First stop band of a dielectric stack of three layers

An infinite stack of period 1 has thicknesses d = 0.5, 0.3 and 0.2 and permittivities ε = 1, 12 and 6. Let ν be the period over the vacuum wavelength, and λ = (2πν)². At normal incidence −(p u′)′ = λ w u, with p = 1 and w = ε. Bound the edges ν₁ and ν₂ of the first gap.

Bounds are rounded outwards (lower ones down, upper ones up). Percentages come from the printed numbers, and those after “at least” are rounded down.

The edges are the two lowest antiperiodic eigenvalues λⱼ = 1/xⱼ, and by Hadamard's theorem the period's transfer matrix has (2 + tr T)/4 = Π(1 − λxⱼ). A layer with r = d/p, m = wd and φ² = λrm multiplies (u, pu′) by [[cos φ, r sin φ/φ], [−λm sin φ/φ, cos φ]]. The running product T is a power series with exact rational coefficients, shown here cut short and rounded:

through layer | r | m | T₁₁ | T₁₂ | T₂₁ | T₂₂
1 | 0.5 | 0.5 | 1 − 0.125λ + 0.0026042λ² | 0.5 − 0.020833λ | −0.5λ + 0.020833λ² | 1 − 0.125λ + 0.0026042λ²
2 | 0.3 | 3.6 | 1 − 0.815λ + 0.15195λ² | 0.8 − 0.38233λ | −4.1λ + 1.3888λ² | 1 − 2.465λ + 0.51770λ²
3 | 0.2 | 1.2 | 1 − 1.755λ + 0.56272λ² | 1 − 0.97933λ | −5.3λ + 2.9068λ² | 1 − 3.545λ + 1.3131λ²

The full, unrounded product has
(2 + tr T)/4 ≈ 1 − 1.325 λ + 0.4689563 λ² − 0.06485772 λ³ + 0.004777809 λ⁴ − 0.0002186834 λ⁵ + …

The xⱼ are the Green's operator's eigenvalues, all positive, and Newton's identities give its traces sₙ = Σ xⱼⁿ:
s₁ = Σr Σm/4 = 1×5.3/4 = 1.325
s₂ ≈ 1.325 s₁ − 0.4689563 × 2 ≈ 0.8177124
s₃ ≈ 1.325 s₂ − 0.4689563 s₁ + 0.06485772 × 3 ≈ 0.6566750
s₄ ≈ 1.325 s₃ − 0.4689563 s₂ + 0.06485772 s₁ − 0.004777809 × 4 ≈ 0.5534482
s₅ ≈ 1.325 s₄ − 0.4689563 s₃ + 0.06485772 s₂ − 0.004777809 s₁ + 0.0002186834 × 5 ≈ 0.4731648

Since x₁ ≤ s₁, ν₁ ≥ 0.138 (Lyapunov, Krein). The ratio sₙ/sₙ₋₁ bounds x₁ from below, being a weighted mean of the xⱼ. Likewise the roots of (s₃ − xs₂)(s₅ − xs₄) = (s₄ − xs₃)² are Ritz values, and bound x₁ and x₂ from below. From these s₂ to s₅, x² − 1.10018x + 0.206687 ≈ 0, so x₁ ≥ 0.85978 and x₂ ≥ 0.240. Each leaves less of s₅ for the other: x₁⁵ + x₂⁵ ≤ s₅, with x₂ ≤ x₁, gives x₁ ≤ 0.86071 and x₂ ≤ 0.320. The exact traces confirm all four. Without rounding, in terms of ν = 1/(2π√x), and ending at other traces, against a true gap of about 0.135754 (uncertified, from the roots of 2 + tr T):

last trace | ν₁ | ν₂ | share of the gap proved
1 | ≥ 0.138 | ≥ 0.195 | none
2 | [0.167, 0.203] | ≥ 0.199 | none
3 | [0.1707, 0.1777] | ≥ 0.221 | 31.9%
4 | [0.1713, 0.1727] | [0.245, 0.451] | 53.3%
5 | [0.171550, 0.171643] | [0.281, 0.325] | 80.6%
6 | [0.1715706, 0.1715760] | [0.3006, 0.3102] | 95.0%
7 | [0.1715719, 0.1715723] | [0.3059, 0.3079] | 98.9%
8 | [0.1715720, 0.1715721] | [0.30705, 0.30743] | 99.8%
9 | [0.1715720, 0.1715721] | [0.307273, 0.307346] | 99.96%

Nine traces take 15 ms and forbid 0.1715721 < ν < 0.307273, a band 57% as wide as its central frequency. By their upper bounds, the two edges supply at least 64% and 20% of s₁, and 97% and 2.9% of s₃. The travel time is Σ√(rm) ≈ 0.500 + 1.04 + 0.490, so Bragg's condition gives ν ≈ 0.246, inside the gap.